Heat-bath dynamics of a binary source with two bits of memory

A doubly infinite stationary sequence of bits continues with a 1 after 00, 01, 10 and 11 with probabilities 2/3, 1/2, 1/3 and 1/4. At rate 1 each site is redrawn given all the others. Bound the generator's gap Δ in equilibrium.

All bounds are rounded outwards (lower ones down, upper ones up), and net rates are rounded down. The percentage width comes from the printed bounds, as does the percentage after “at least”, which is rounded down.

Minus the generator is H = Σhᵢ, with projectors hᵢ = 1 − (conditional average over site i). In each context, with a dot for that site, the odds of 0:1 are
1:6 in 00·00
2:3 in 00·01 10·00
4:9 in 00·10 01·00
4:3 in 00·11 11·00
16:9 in 01·01 10·10
8:9 in 01·10
8:3 in 01·11 10·01 11·10
16:3 in 10·11 11·01
8:1 in 11·11

Path coupling gives Δ ≥ κ if a one-site difference between two copies always heals faster, by κ, than it spreads. It spreads to a neighbour at the difference of that neighbour's two flip rates. The worst contexts, one for each net rate:
context | healing rate | spreading rates at offsets −2,−1,1,2 | net
0100·0110 | 1 | 108/325, 6/25, 12/77, 108/325 | −0.0605
0100·0101 | 1 | 108/325, 6/25, 36/221, 18/55 | −0.0625
0100·0001 | 1 | 108/325, 6/25, 15/91, 18/55 | −0.0645
0100·0011 | 1 | 108/325, 6/25, 6/25, 36/133 | −0.0830
0100·0010 | 1 | 108/325, 6/25, 6/25, 108/325 | −47/325
So it fails.

H² is H plus anticommutators, and only nearby ones can be negative. They obey {hᵢ,hⱼ} ≥ −c(hᵢ + hⱼ), with c the largest canonical correlation below 1 between the two sites, given the rest. The leading cases at each distance, one for each nonzero value:
context | joint weights | c²
00··00 | [[2,12], [12,27]] | 90²/(14·39·14·39) = 0.0272
00··01 | [[8,12], [48,27]] | 360²/(20·75·56·39) = 18/455
00··10 | [[16,36], [24,27]] | 432²/(52·51·40·63) = 0.0279
00··11 | [[16,12], [24,9]] | 144²/(28·33·40·21) = 72/2695
01··01 | [[64,24], [144,27]] | 1728²/(88·171·208·51) = 0.0187
10··01 | [[32,48], [48,27]] | 1440²/(80·75·80·75) = 36/625
10··11 | [[64,48], [24,9]] | 576²/(112·33·88·57) = 0.0179
00·0·01 | [[4,6], [24,9]] | 108²/(10·33·28·15) = 162/1925
00·0·10 | [[8,18], [48,27]] | 648²/(26·75·56·45) = 972/11375
01·0·01 | [[32,48], [72,27]] | 2592²/(80·99·104·75) = 1944/17875
01·0·10 | [[64,144], [144,81]] | 15552²/(208·225·208·225) = 11664/105625
01·0·11 | [[64,48], [144,27]] | 5184²/(112·171·208·75) = 3888/43225
10·0·01 | [[16,24], [24,9]] | 432²/(40·33·40·33) = 324/3025
10·0·11 | [[32,24], [48,9]] | 864²/(56·57·80·33) = 648/7315
So c ≤ 0.24 and 108/325 at distances 1 and 2: H² ≥ (1 − 2Σc)H has coefficient −0.145 and fails.

The transfer matrix on 00, 01, 10, 11 is [[4,8,0,0], [0,0,6,6], [8,4,0,0], [0,0,9,3]]/12. From (x − 1)(12x³ + 5x² + 4x + 1) = 0 its top eigenvalue is 1, with left vector (3, 3, 3, 2) and right (1, 1, 1, 1). So P(000) = 1/11, P(001) = 2/11, P(010) = 3/22, P(011) = 3/22, P(100) = 2/11, P(101) = 1/11, P(110) = 3/22, P(111) = 1/22.

Upper bounds. A test function Σₓe^(ikx)uₓ gives Δ ≤ f/S, its Dirichlet form over its variance, per site. Below, [w] is 1 where the string w occurs and 0 elsewhere. For u = [0] at k = π/2, f sums probability × rate × |change|² over one direction of each move that contributes: 00(1→0)00 2/33 × 1/7 × 1; 00(1→0)01 1/33 × 2/5 × 1; 00(1→0)10 3/44 × 4/13 × 1; 00(1→0)11 1/44 × 4/7 × 1; 10(1→0)00 1/33 × 2/5 × 1; 10(1→0)01 1/66 × 8/11 × 1; 10(1→0)10 3/88 × 16/25 × 1; 10(1→0)11 1/88 × 16/19 × 1; 01(1→0)00 3/44 × 4/13 × 1; 01(1→0)01 3/88 × 16/25 × 1; 01(1→0)10 9/352 × 8/17 × 1; 01(1→0)11 3/352 × 8/11 × 1; 11(1→0)00 1/44 × 4/7 × 1; 11(1→0)01 1/88 × 16/19 × 1; 11(1→0)10 3/352 × 8/11 × 1; 11(1→0)11 1/352 × 8/9 × 1. S is the Fourier sum of the covariances at all distances. The best few distinct bounds from each length of string, with k the best multiple of π/2 or π/3 for each u:
u | mean | covariance at distance 0, 1, … | k | S | f | Δ ≤
[0] | 6/11 | 30/121, −3/121, −17/242 | π/2 | 24/55 | 0.2016 | 0.462
[00] | 3/11 | 24/121, 2/121, −16/363 | π/2 | 18/55 | 0.2185 | 0.668
[01] | 3/11 | 24/121, −9/121, −7/242 | π/2 | 3/11 | 0.2016 | 0.740
[001] | 2/11 | 18/121, −4/121, −4/121 | π/2 | 8/33 | 0.199 | 0.821
[010] | 3/22 | 57/484, −9/484, 1/242 | 2π/3 | 531/3212 | 0.154 | 0.932
[1001] | 4/33 | 116/1089, −16/1089, −16/1089, 40/3267 | π/2 | 4/27 | 0.1358 | 0.917
Optimizing u on 3, 4, 5, 7, 9 sites (4, 8, 16, 64, 256 parameters, 0.5 s) gives Δ ≤ 0.4379, 0.4379, 0.4376, 0.4376, 0.4376 at k = 13π/24.

Lower bounds. Let εₘ be the least nonzero level of m consecutive terms with the worst fixed boundary. Terms more than 2 apart commute, so their products are ≥ 0, and ‖h‖ ≤ 1. Squaring the block and adding its translates, as Knabe did, then gives Δ ≥ (mεₘ − 2²)/(m − 2). A semidefinite program also finds a γ for which H² − γH splits into positive m-term pieces and positive distant products, so Δ ≥ γ.
m | largest matrix | εₘ ≥ | that boundary | Knabe | unknowns in the program | γ | seconds
3 | 8 | 0.6789 | 01…10 | none | 96 | 0.423 | 0.06
4 | 16 | 0.6114 | 00…00 | none | 448 | 0.4330 | 0.2
5 | 32 | 0.5753 | 01…10 | none | 1920 | 0.4352 | 2
6 | 64 | 0.5430 | 00…10 | none | – | not run | 0.04
7 | 128 | 0.5349 | 01…10 | none | – | not run | 0.1
8 | 256 | 0.5070 | 01…10 | 7/750 | – | not run | 0.5

So 0.4352 ≤ Δ ≤ 0.4376, a width of 0.55% of the upper bound. The level ε₈ exceeds Δ by at least 15%.